Ising network of six spins with a uniform cavity mode

With Pauli matrices X, Y, Z, and no cut-off on the quanta, whose energy is the unit,
H = h + a†a + gV(a + a†), g = 0.3,
h = 0.5(X₁ + X₂ + X₃ + X₄ + X₅ + X₆) + 0.5(Z₁Z₂ + Z₁Z₄ + Z₂Z₃ + Z₂Z₆ + Z₃Z₄ + Z₃Z₅ + Z₄Z₅ + Z₄Z₆ + Z₅Z₆),
V = Z₁ + Z₂ + Z₃ + Z₄ + Z₅ + Z₆.
Enclose the lowest energy E.

Bounds are rounded outwards (lower ones down, upper ones up). Gaps come from the printed numbers.

h has the lowest level −4.278. With |A|² = A†A, dropping |a + gV|² leaves h − 0.09V² ≥ −4.440, where
V² = 6 + 2(Z₁Z₂ + Z₁Z₃ + Z₁Z₄ + Z₁Z₅ + Z₁Z₆ + Z₂Z₃ + Z₂Z₄ + Z₂Z₅ + Z₂Z₆ + Z₃Z₄ + Z₃Z₅ + Z₃Z₆ + Z₄Z₅ + Z₄Z₆ + Z₅Z₆).
The bound ignores the commutators
C = [h, V] = −i(Y₁ + Y₂ + Y₃ + Y₄ + Y₅ + Y₆),
D = [V, C] = −2(X₁ + X₂ + X₃ + X₄ + X₅ + X₆),
C†C = 6 + 2(Y₁Y₂ + Y₁Y₃ + Y₁Y₄ + Y₁Y₅ + Y₁Y₆ + Y₂Y₃ + Y₂Y₄ + Y₂Y₅ + Y₂Y₆ + Y₃Y₄ + Y₃Y₅ + Y₃Y₆ + Y₄Y₅ + Y₄Y₆ + Y₅Y₆).

Eigenstates have ⟨[H, Va]⟩ = ⟨(C − V)a − gV²⟩ = 0. Adding cg times this and its adjoint turns the square into |a + g(1 − c)V − gcC|², and leaves h − g²[(1 + c²)V² − c(1 − c)D + c²C†C]. Its lowest level, a lower bound on E for any c, is at least −4.388 at c = 0.1, −4.374 at 0.15, −4.368 at 0.2, −4.370 at 0.25 and −4.379 at 0.3 (near the best of eleven values tried, 20 ms in all). For c = 0.2 the operator is
h − 0.0936V² + 0.0144D − 0.0036C†C = −0.5832 + 0.4712(X₁ + X₂ + X₃ + X₄ + X₅ + X₆) − 0.0072(Y₁Y₂ + Y₁Y₃ + Y₁Y₄ + Y₁Y₅ + Y₁Y₆ + Y₂Y₃ + Y₂Y₄ + Y₂Y₅ + Y₂Y₆ + Y₃Y₄ + Y₃Y₅ + Y₃Y₆ + Y₄Y₅ + Y₄Y₆ + Y₅Y₆) + 0.3128(Z₁Z₂ + Z₁Z₄ + Z₂Z₃ + Z₂Z₆ + Z₃Z₄ + Z₃Z₅ + Z₄Z₅ + Z₄Z₆ + Z₅Z₆) − 0.1872(Z₁Z₃ + Z₁Z₅ + Z₁Z₆ + Z₂Z₄ + Z₂Z₅ + Z₃Z₆).

The adiabatic bound works with the coordinate q = (a + a†)/2 instead. The zero-point energy of an oscillator of frequency κ gives a†a ≥ (1 − κ²)q² − (1 − κ)/2, and what is left can be minimized at each q. The lowest level of h + 0.6qV is concave in q, so it lies above its chords, and its slope is at most 3.6 in size. At q = 0, ±0.4, …, ±2.4 it is at least −4.279, −4.349, −4.539, −4.849, −5.275, −5.814, −6.493. With κ = 0.7 the worst piece is −4.279 − 0.175q + 0.51q² − 0.15, at q ≈ 0.172, so E ≥ −4.445. A finer and wider grid gives −4.406 at κ = 0.75, and a coherent state at q = 0 gives E ≤ −4.278.

Ritz gives −4.3253 with 1 quantum, −4.33133 with 2 and −4.332221 with 4. From below, E ≥ x if every 64×64 pivot Fₙ = h + n − x − (n + 1)g²VFₙ₊₁⁻¹V is positive, where a completed square shows Fₙ ≥ n/2 for large n. With that and Ritz at 23 quanta, E is in [−4.3322346, −4.3322345] (90 ms). Relative to the shift from h's level (≈ 0.0542) the gaps are 199% (square), 66% (commutator) and 136% (adiabatic).

uncertified means | h | V² | D | C†C
lowest level at c = 0 | −4.24 | 2.19 | 7.52 | 7.33
at c = 0.2 | −4.26 | 2.01 | 7.17 | 7.39
Ritz state, with ⟨a†a⟩ ≈ 0.032 | −4.23 | 1.81 | 6.78 | 8.00

As g varies, with the lower bounds on the left:
g | square | commutator (c) | adiabatic (κ) | E | coherent state
0.075 | −4.287 | −4.283 (0.2) | −4.286 (0.985) | [−4.281, −4.280] | −4.278
0.15 | −4.313 | −4.298 (0.2) | −4.309 (0.94) | [−4.290, −4.289] | −4.278
0.225 | −4.361 | −4.324 (0.2) | −4.346 (0.88) | [−4.307, −4.306] | −4.278
0.3 | −4.440 | −4.368 (0.2) | −4.406 (0.75) | [−4.333, −4.332] | −4.278
0.45 | −4.832 | −4.626 (0.2) | −4.637 (0.3) | [−4.464, −4.463] | −4.279
0.6 | −8.828 | −8.811 (0.03) | −9.230 (0) | [−8.742, −8.741] | −8.727